Diffusion coefficient of a generalized exclusion process with up to 3 particles a site

Each site of an infinite chain holds 0 to 3 particles. Strings of adjacent sites change at these rates:
10 ⇌ 01: 4 both ways
11 ⇌ 02: 4 forward, 2 back
12 ⇌ 03: 1/2 forward, 1 back
20 ⇌ 11: 2 forward, 4 back
21 ⇌ 12: 4 both ways
22 ⇌ 13: 1/2 forward, 2 back
30 ⇌ 21: 1 forward, 1/2 back
31 ⇌ 22: 2 forward, 1/2 back
32 ⇌ 23: 1 both ways
In equilibrium the sites are independent, and 0, 1, 2, 3 have probabilities 1/5, 1/5, 2/5, 1/5. Particles are conserved, so there is no gap: if nothing else is conserved, hydrodynamics predicts that a wave of small wave number k relaxes at the rate Dk². Bound the Green–Kubo coefficient D.

Bounds are rounded outwards (lower ones down, upper ones up). Percentages come from the printed bounds, and the one after “at least” is rounded down.

The density is 8/5, and the particle number's variance per site is χ = 26/25. By the Varadhan–Spohn formula, Dχ is the infimum of ΣPc(d + δG)². The sum is over the forward moves, of probability P, rate c and particle displacement d, and δG is the change in any weighted count G of local patterns. G = 0 gives Dχ ≤ (1/25)(4) + (1/25)(4) + (2/25)(1/2) + (2/25)(2) + (2/25)(4) + (4/25)(1/2) + (1/25) + (1/25)(2) + (2/25) = 28/25, so D ≤ 14/13.

Upper bounds. Let N count a pattern, with * for any site. Scaling one count optimally removes b²/A, where b = ΣPc·d·δG and A = ΣPc·δG². For G = N(12) − N(21), the flux Pc splits by (d, δG) as (1, −1): 144/625, (1, 0): 302/625, (1, 1): 204/625, (1, 2): 2/25. The distinct gains from a pattern of up to 2 sites that contains no 0, alone or less its mirror image:
G | b | A | D ≤
N(12) | 16/125 | 322/625 | 1.047
N(23) | 9/125 | 27/125 | 1.054
N(12) − N(21) | 32/125 | 548/625 | 1.006
N(23) − N(32) | 18/125 | 278/625 | 1.033
Together, N(12) − N(21), N(13) − N(31) and N(23) − N(32) have A = [[548,−224,214], [−224,316,−214], [214,−214,278]]/625 and b = (32/125, 0, 18/125). The weights −A⁻¹b = (−0.327, −0.586, −0.523) remove b·A⁻¹b, and give D ≤ 0.9240.

Lower bounds. Take other reversible rates a, of either sign, on the same moves, such that forward minus backward rates in a window equal h(window less its last site) − h(window less its first). Then ΣPa·δG = 0 for every G, and Cauchy–Schwarz gives Dχ ≥ (ΣPad)²/Σ(Pa²/c).
With each rule padded to 2 sites, take a = 2 for 10→01, 30 for 11→02, 9 for 12→03, 15 for 20→11, 22 for 21→12, 4 for 22→13, 18 for 30→21, 16 for 31→22, 3 for 32→23. Then h = 2[1] + 15[2] + 18[3], where brackets test a pattern. So Dχ ≥ (36/5)²/(323/5), and D ≥ 0.7716.

Optimizing over all patterns, or all such rates, within a window:
sites | independent choices of a | D ≥ | D ≤ | seconds
2 | 3 | 0.7717 | 0.9240 | <0.01
3 | 3 | 0.7717 | 0.9120 | 0.05
4 | 24 | 0.8915 | 0.9100 | 1
5 | 78 | 0.8955 | – | 1

So 0.8955 ≤ D ≤ 0.9100, a width of 1.6% of the upper bound. The uncorrelated estimate G = 0 is too high by at least 18%. With the same rates at other densities (a on 4 sites, G on 3):
density | bound from G = 0 | D ≥ | D ≤
120/829 | 2.472 | 2.411 | 2.419
24/43 | 1.571 | 1.386 | 1.414
120/49 | 0.9848 | 0.9146 | 0.9207
2520/901 | 0.9955 | 0.9833 | 0.9840